Replacing the long-range repulsion in 1H-1,2,4-triazole by a short-range lower bound

The molecule is C₂H₃N₃, with the SMILES c1nc[nH]n1. Its five heavy atoms, numbered in that order, have one π orbital each, and the five bonds are 1–2–3–4–5 and 1–5. The Hamiltonian is H = −t Σ hᵢⱼ + Σ εᵢnᵢ + U Σ nᵢ↑nᵢ↓ + Σ Vᵢⱼ(nᵢ − zᵢ)(nⱼ − zⱼ), where hᵢⱼ = Σσ (c†ᵢσ cⱼσ + h.c.) hops along a bond. Here t = 2.4 eV and U = 11.26 eV. The site energy εᵢ is −2 eV on nitrogens 2 and 5, −10 eV on nitrogen 4, and 0 elsewhere. The core charge zᵢ is 2 on atom 4, and 1 elsewhere. The geometry is idealized as flat, with bonds of 1.4 Å and regular rings. The last sum has each pair of atoms once. At r Å apart, Vᵢⱼ is Ohno's form U/√(1 + (Ur/14.4)²) rounded to 0.01 eV, which at the shortest distances gives 7.59 eV at 1.40 Å and 5.54 eV at 2.265 Å.

E₀ is the lowest energy of this finite Pariser–Parr–Pople model with six π electrons. How much of the repulsion can a short-range model keep, while staying below it as an operator?

Bounds are rounded outwards (lower ones down, upper ones up), and the uniform repulsion W is rounded down. Errors come from the printed numbers, and those marked ≤ are rounded up.

Up to one-body terms the repulsion is ½Σᵢⱼ Vᵢⱼnᵢnⱼ, with Vᵢᵢ = U. Its rows are:
atom 1: 11.26, 7.59, 5.54, 5.54, 7.59
atom 2: 7.59, 11.26, 7.59, 5.54, 5.54
atom 3: 5.54, 7.59, 11.26, 7.59, 5.54
atom 4: 5.54, 5.54, 7.59, 11.26, 7.59
atom 5: 7.59, 5.54, 5.54, 7.59, 11.26

Put xᵢ = nᵢ − ρᵢ, with ρ = (0.83, 1.32, 1.04, 1.38, 1.43) rounded from the density of H's numerical ground state, so that Σxᵢ = 0; all eigenvalues below are on such neutral vectors. If V − W is positive semidefinite on them, dropping ½x·(V − W)x can only lower the energy. This is Onsager's argument, and it leaves the repulsion W and a one-body potential. The simpler model's ground state, tried in the full H, also gives an upper bound. A uniform on-site W can be as large as V's least eigenvalue, 2.403 eV. With W = 2.4 eV, the dropped term's mean in H's numerical ground state is spread over V's eigenvectors as follows.

eigenvalue v | ⟨x²⟩ along it | ½(v − 2.4)⟨x²⟩
2.403 (2 modes together) | 1.3684 | 0.002
6.987 (2 modes together) | 0.5541 | 1.271

A small semidefinite program then chooses a W that is positive semidefinite on neutral vectors and makes that mean nearly least, and V − W ⪰ 0 is checked exactly after rounding. An on-site W tuned in the same way gave about the same mean as the uniform one, and is left out. The table has each entry where W isn't 0.

atom or pair | V | W up to one bond
1 | 11.26 | 5.72
2 | 11.26 | 5.72
3 | 11.26 | 5.72
4 | 11.26 | 5.72
5 | 11.26 | 5.72
1–2 | 7.59 | 2.05
1–5 | 7.59 | 2.05
2–3 | 7.59 | 2.05
3–4 | 7.59 | 2.05
4–5 | 7.59 | 2.05

Each interacting model's energy is certified by Cholesky factorization in every spin sector, in about 0.01 s. The best determinant found gives −24.3370 eV, which is 0.4806 eV above the last row's upper bound. Errors are measured from that bound, as shares of this correlation energy.

W | largest eigenvalue of V − W | dropped term's mean in H's state | Σ⟨nᵢ↑nᵢ↓⟩ in the simpler model | E₀ ≥ | E₀ ≤ | lower bound's error
none (Hartree) | 6.99 | 3.580 | 1.82 | −28.8900 | −24.1862 | 847%
uniform on-site | 4.59 | 1.273 | 1.72 | −26.2426 | −24.6317 | 297%
up to one bond | 0.00 | 0.000 | 1.69 | −24.8177 | −24.8176 | ≤0.03%
all of V | 0.00 | 0.000 | 1.69 | −24.8177 | −24.8176 | –

Cutting V off in the fluctuations x, while keeping the one-body potential, isn't safe. Taking U alone or U and the bonds' Vᵢⱼ as W leaves least eigenvalues of −8.86 and −8.96 eV in V − W, and gives energies of about −18.939 and −25.475 eV, the first of which is above E₀.